Bosons with frustrated hopping on the zigzag chain at filling 1

Each site of the infinite zigzag chain (short bonds join i to i + 1, and long bonds i to i + 2) holds any number of bosons, n = b†b. A site has 2 short bonds and 2 long bonds.
H = Σ_short K_ij + ½ Σ_long K_ij + Σ u_i, with K_ij = b_i†b_j + h.c. and u = (5/2)n(n − 1).
Bound e, the lowest energy per site at mean density ⟨n⟩ = 1.

Bounds and percentage ranges are rounded outwards (lower ends down, upper ends up). Gaps and other percentages come from the printed numbers.

Anderson's bound writes H as a sum of overlapping cluster Hamiltonians h, each at least its lowest level. Single bonds need no chemical potential here. Each h conserves N = Σ n, so small N can be diagonalized (levels at or near the minimum are rounded down, to certified floors). For the tail of large N, h is bounded by a sum of one-site floors, since ±K_ij ≤ n_i + n_j.
A short bond has h = K₁₂ + (1/3)(u₁ + u₂). On |0, 2⟩, |1, 1⟩, |2, 0⟩ it is [5/3, √2, 0; √2, 0, √2; 0, √2, 5/3]. For N = 0…3 the lowest levels are 0, −1, −1.3334, −0.846. For whole n the floor is (5/6)n² − (11/6)n ≥ 0.7n − 26/15 on each end, so h ≥ 0.7N − 52/15, which is at least −0.6667 from N = 4 on.
A long bond has 1/2 times the h of a short bond.
So e ≥ −1.3334 − 0.6667 ≥ −2.001.

For the star of bonds around a site, let h be 0.59u − 0.42n at the centre, plus the mean of 0.29u + 0.07n + K over its 2 short neighbours, plus the mean of 0.12u + 0.14n + 0.5K over its 2 long neighbours. For N = 0…10 the lowest levels are 0, −1.013, −1.455, −1.694, −1.8022, −1.8029, −1.693, −1.474, −1.15, −0.721, −0.187. For whole n the floor is 1.475n² − 3.395n ≥ 0.6n − 2.52 on the centre, 0.3625n² − 0.8275n ≥ 0.6n − 1.405 on each of 2 tips and 0.15n² − 0.33n ≥ 0.6n − 1.44 on each of 2 tips, so h ≥ 0.6N − 8.21, which is at least −1.61 from N = 11 on. The stars add up to H with u replaced by u − 0.21n, so e ≥ 0.21 − 1.8029 ≥ −1.593.

Trial states bound e from above. The best Gutzwiller product of one-site states that was found has probabilities P(0), P(1), … ≈ 0.125, 0.754, 0.118, 0.003, <0.001, … with |⟨b⟩| = 0.76; its phases are optimized over a 3-site cell. From its unrounded amplitudes, on-site energy 0.6371 and hopping −0.8706 give e ≤ −0.233. Products of clusters of 2 sites, holding 1/2 of the short bonds, give −0.352. Matrix-product states of bond dimension 2, 4, 8 and 12 give −0.369, −0.542, −0.567 and −0.568.

In the table, a cluster's bonds first have equal weights within a class, each with its share of its ends. Then each u, n and bond gets its own weight. The chemical potential is optimized for every entry. Sectors up to the listed N are certified one by one. A star's rim is the bonds among its tips. An asterisk means that the tail's floor is reached, so a higher N could do better. Gaps from the reweighted bounds to −0.568 are relative to T = 0.889, the size of the hopping energy in the matrix-product state.
clusters | sites | N ≤ | states in the largest sector | e ≥ (equal) | e ≥ (reweighted) | gap | seconds
bonds | 2, 2 | 24 | 25 | −2.001 | −2.001 | 161% | 0.4
pairs of adjacent bonds of one class | 3, 3 | 7 | 36 | −1.776 | −1.760 | 134% | 0.3
triangles | 3 | 7 | 36 | −0.808 | −0.808 | 27% | 0.1
two triangles on one bond | 4 | 10 | 286 | −0.806 | −0.700 | 15% | 0.8
stars | 5 | 10 | 1001 | −1.602 | −1.593 | 115% | 3
stars with their rims | 5 | 12 | 1820 | −0.722 | −0.635* | 7.5% | 10

For the stars with their rims, leaving the weights of n, of u or of the bonds unoptimized gives −0.651, −0.660 or −0.692. With all weights free, also making equivalent sites agree on every P(n) up to n = 4 gives −0.623. Thus −0.623 ≤ e ≤ −0.568, and the Gutzwiller bound is too high by 37% to 44% of T.

With the hopping scaled by s, using reweighted stars with their rims:
s | e ≥ | Gutzwiller e ≤ | its largest |⟨b⟩|
1/4 | −0.056 | 0.000 | 0
1/2 | −0.197 (limited by the tail) | 0.000 | 0
3/4 | −0.394 (limited by the tail) | −0.053 | 0.59
5/4 | −0.890 (limited by the tail) | −0.474 | 0.83
3/2 | −1.171 (limited by the tail) | −0.749 | 0.87
2 | −1.780 (limited by the tail) | −1.354 | 0.92
As e is concave in s, the true hopping energy at s = 1 is at least (−1.171 + 0.568)/0.5 = −1.206 and at most (−0.568 + 0.197)/0.5 = −0.742.